Ranking 5 shapes of H₅⁴⁺

Shape I: Sites 1–5 are fixed at (0,0,1), (1,1,0), (1,3,0), (2,2,1) and (3,3,2), in units of 3.5/√3.
Shape II: Sites 1–5 are fixed at (0,1,1), (1,0,1), (2,0,0), (3,0,1) and (4,1,1), in units of 3.5/√2.
Shape III: Sites 1–5 are fixed in the xy plane at (0,0), (1,1), (3,1), (5,1) and (7,1), with x in units of 1.75 and y in units of 1.75√3.
Shape IV: Sites 1–5 are fixed at (0,0,0), (0,1,1), (1,0,1), (1,2,1) and (2,1,1), in units of 3.5/√2.
Shape V: Sites 1–5 are fixed at (0,1,1), (1,0,1), (1,1,0), (1,1,2) and (2,2,2), in units of 3.5/√2.
Each site holds a proton. An electron in ℝ³ has H = −½Δ − Σ Zᵢ/rᵢ in atomic units, Zᵢ being the 5 charges and rᵢ its distances to them. How do I, II, III, IV and V rank by the ground energy E, and by E + U with the nuclear repulsion U?

Bounds are rounded outwards (lower ones down, upper ones up). Differences and the percentage come from the printed bounds.

First, each one's point group, its repulsion, and the upper bound from an atomic orbital exp(−Zᵢrᵢ) on the best site:
I (C₁): U = 4/3.5 + 1/√(49/3) + 2/√(98/3) + 1/√(134.75/3) + 1/7 + 1/√(232.75/3) is in [2.14581, 2.14582]. Site 4 feels the potential 3/3.5 + 1/5.72 ≈ 1.03, and gives E ≤ −1.52.
II (Cs): U = 4/3.5 + 1/√24.5 + 2/√36.75 + 2/√61.25 + 1/√98 is in [2.03136, 2.03137]. Site 3 feels the potential 2/3.5 + 2/6.06 ≈ 0.901, and gives E ≤ −1.39.
III (Cs): U = 4/3.5 + 1/√36.75 + 2/7 + 1/√85.75 + 1/10.5 + 1/√159.25 is in [1.87599, 1.87600]. Site 3 feels the potential 2/3.5 + 1/6.06 + 1/7 ≈ 0.879, and gives E ≤ −1.37.
IV (Cs): U = 6/3.5 + 2/√24.5 + 2/√36.75 is in [2.44826, 2.44827]. Site 2 feels the potential 3/3.5 + 1/4.95 ≈ 1.06, and gives E ≤ −1.55.
V (Cs): U = 6/3.5 + 1/√24.5 + 3/√36.75 is in [2.41118, 2.41119]. Site 4 feels the potential 3/3.5 + 1/4.95 ≈ 1.06, and gives E ≤ −1.55.

By Lieb's monotonicity theorem, E can't fall if none of the 10 distances shrinks.
E(II) ≤ E(III): going from one to the other stretches R₁₄ from 7.83 to 9.26, R₁₅ from 9.90 to 12.6, R₂₄ from 4.95 to 7, R₂₅ from 7.83 to 10.5 and R₃₅ from 6.06 to 7.
E(IV) ≤ E(II): sending IV's sites 1–5 to II's 1, 2, 3, 5, 4 stretches R₁₃ from 3.5 to 6.06, R₁₄ from 6.06 to 9.90, R₁₅ from 6.06 to 7.83, R₂₄ from 3.5 to 7.83 and R₃₄ from 4.95 to 6.06.
E(V) ≤ E(II): sending V's sites 1–5 to II's 1, 3, 2, 4, 5 stretches R₁₂ from 3.5 to 6.06, R₁₄ from 3.5 to 7.83, R₁₅ from 6.06 to 9.90 and R₃₅ from 6.06 to 7.83.

Write E = −k²/2. Relative to −½Δ + k²/2, each k/rᵢ has the eigenvalue 1/n on the nth shell of Sturmians (hydrogen orbitals with exponent k) about its site. Raising these to 1/(N+1) past shell N can only strengthen the attraction, and dropping them only weaken it, so finite matrices enclose E (Birman–Schwinger). The table has these enclosures, and how many of the 10 pairs they order.
N | I | II | III | IV | V | by E | by E+U | time
2 | [−2.74, −0.87] | [−2.73, −0.83] | [−2.73, −0.78] | [−2.74, −0.96] | [−2.74, −0.97] | 0 | 0 | 70 ms
4 | [−1.77, −1.30] | [−1.74, −1.20] | [−1.72, −1.09] | [−1.82, −1.48] | [−1.83, −1.48] | 0 | 0 | 90 ms
6 | [−1.63, −1.50] | [−1.57, −1.38] | [−1.52, −1.26] | [−1.716, −1.648] | [−1.725, −1.641] | 6 | 6 | 0.3 s
9 | [−1.598, −1.567] | [−1.515, −1.473] | [−1.444, −1.379] | [−1.695, −1.674] | [−1.704, −1.681] | 9 | 9 | 2.4 s

N = 9 leaves open IV/V in E, and I/II in E + U. The ground state is invariant under its point group, and the same shells give a floor ρ under the second invariant level. So an invariant Gaussian trial function with variance σ² has Temple's E ≥ ⟨H⟩ − σ²/(ρ − ⟨H⟩).
I: 565 functions (10 s) give E ≤ ⟨H⟩ ≤ −1.586263 and σ² ≤ 2.53×10⁻⁵; with ρ = −1.45, E(I) ≥ −1.586263 − 2.53×10⁻⁵/0.136263 ≥ −1.58645.
II: 308 functions (5.7 s) give E ≤ ⟨H⟩ ≤ −1.498722 and σ² ≤ 2.43×10⁻⁵; with ρ = −1.34, E(II) ≥ −1.498722 − 2.43×10⁻⁵/0.158722 ≥ −1.49888.
IV: 308 functions (5.7 s) give E ≤ ⟨H⟩ ≤ −1.687088 and σ² ≤ 3.72×10⁻⁵; with ρ = −1.51, E(IV) ≥ −1.687088 − 3.72×10⁻⁵/0.177088 ≥ −1.68730.
V: 359 functions (7.1 s) give E ≤ ⟨H⟩ ≤ −1.694966 and σ² ≤ 2.94×10⁻⁵; with ρ = −1.52, E(V) ≥ −1.694966 − 2.94×10⁻⁵/0.174966 ≥ −1.69514.

With the best bounds above, the differences in E are IV − V in [0.00766, 0.00806], I − IV in [0.10063, 0.10104], II − I in [0.08738, 0.08773] and III − II in [0.054, 0.120]. So V < IV < I < II < III. The widest enclosure is 26% of the least difference between V and III, 0.250966. Despite a smaller U, V binds the electron better than IV. The differences in E + U are II − III in [0.035, 0.101], I − II in [0.02671, 0.02708], V − I in [0.15648, 0.15687] and IV − V in [0.04473, 0.04515]. So III < II < I < V < IV.